Stark shift of isocyanic acid at 120 kV/cm

Treat isocyanic acid (SMILES N=C=O) as a rigid rotor with principal axes a, b and c, ignoring nuclear spin. Its calculated dipole (B3LYP/def2-TZVPPD) is 1.62 D along the a axis and 1.34 D along the b axis. With no angular momentum about the field, a state is a function of the field's direction n = (x, y, z) in the frame (a, b, c). In GHz, with its rounded rotational constants, a coupling of 0.5034 per D·kV/cm and L = −i n×∇ on the unit sphere,

H = 894.3 L_x² + 11.11 L_y² + 10.98 L_z² − 97.9x − 80.9y.

Bound its lowest eigenvalue E, and how well 120 kV/cm orients the dipole. All claims are about this model, not about experiment.

Bounds, including derived ones and any figure marked "at least", are rounded outwards (lower ones down, upper ones up), and the field term's minimum is rounded down. Gaps and percentages come from the printed bounds.

The field term alone gives E ≥ −127.001. To use the kinetic energy, take Barta's bound E ≥ min Hψ/ψ with ψ = exp(k·n). The linear part of this local energy is (22.09k_x − 97.9)x + (905.28k_y − 80.9)y, when k_z = 0, and the rest is −894.3(n×k)_x² − 11.11(n×k)_y² − 10.98(n×k)_z². Cancelling the linear part, with k ≈ (4.43, 0.0894, 0), proves E ≥ −226, worse than before. The better choice k = (1.7, 0.086, 0) has

Hψ/ψ ≈ −60.347x − 3.046y − 0.081x² + 3.211xy − 31.732y² − 38.722z².

Add 38.73(x² + y² + z² − 1), which is zero, and complete the squares:

38.65(x + 0.04153y − 0.7807)² + 6.931(y − 0.03891)² + 0.007857z² − 62.297.

Done in exact fractions, this gives E ≥ −62.30.

From above, k = (2.05, 0.09, 0) has |⟨n⟩| = coth 2|k| − 1/(2|k|) = 0.756877, with |k| = 2.05197, and energy (0.756877/2.05197)(11.045·2.05² + 452.64·0.09² − 97.9·2.05 − 80.9·0.09). Hence E ≤ −58.23.

For a convergent ladder, keep the spherical harmonics up to J, and within the rest replace the field term by its minimum, about −127.001. That lowers H and leaves only shell J + 1 coupled; higher shells lie above 10.98(J + 2)(J + 3) − 127.001. At J = 0 the coupled levels solve E = −97.9²/[3(−104.9 − E)] − 80.9²/[3(778.3 − E)], the rest of shell 1 lies at 778.4, and the bound is the least of all these.

J | lower | Ritz (upper) | gap/|E| | time
0 | −130 | 0 | 222% | 4 ms
1 | −93 | −47 | 79% | 5 ms
2 | −61.0 | −57.3 | 6.3% | 5 ms
3 | −58.477 | −58.381 | 0.16% | 6 ms
4 | −58.4356 | −58.4340 | 0.0027% | 6 ms
5 | −58.435144 | −58.435129 | 2.6×10⁻⁵% | 9 ms
6 | −58.435141 | −58.435140 | 1.7×10⁻⁶% | 10 ms

So the exponentials miss E by 6.6% from below and 0.35% from above, and the ladder passes them at J = 2 and J = 3. Second-order perturbation theory, −(97.9²/22.09 + 80.9²/905.28)/3 = −147.0, is too low by at least 88. Harmonic libration about the field, with quanta 52.81 and 306.3, gives half their sum less 127.001, or 52.55, too high by at least 110. Taken alone, the dipole along a gives [−57.125, −57.124] and the dipole along b gives [−2.4217, −2.4216]; their sum is too low by at least 1.1.

E is concave in the field, and its slope against the relative field is −√(97.9² + 80.9²)⟨cos⟩, for the angle between dipole and field. At 118.8 and 121.2 kV/cm it is at least −57.6695 and −59.2022, against at most −58.4351 midway. So (−57.6695 + 58.4351)/0.01 ≤ √(97.9² + 80.9²)⟨cos⟩ ≤ (−58.4351 + 59.2022)/0.01, and for isocyanic acid ⟨cos⟩ lies in [0.6028, 0.6041]. The last Ritz state has ⟨n⟩ = (0.756, 0.033, 0), uncertified, for a dipole along (0.771, 0.637, 0). The next eigenvalue of this H, 22.09 above E without a field, lies in [20.11193, 20.11195] by the last row's matrices, which is 78.5470 to 78.5471 above it.

Gaps and ratios use the printed bounds unless stated. Intermediate decimals and uncertified values are each rounded from full precision, but the libration estimate uses the printed ones. The comparisons with E use the table's best bounds, which are tighter than the worked exponentials'.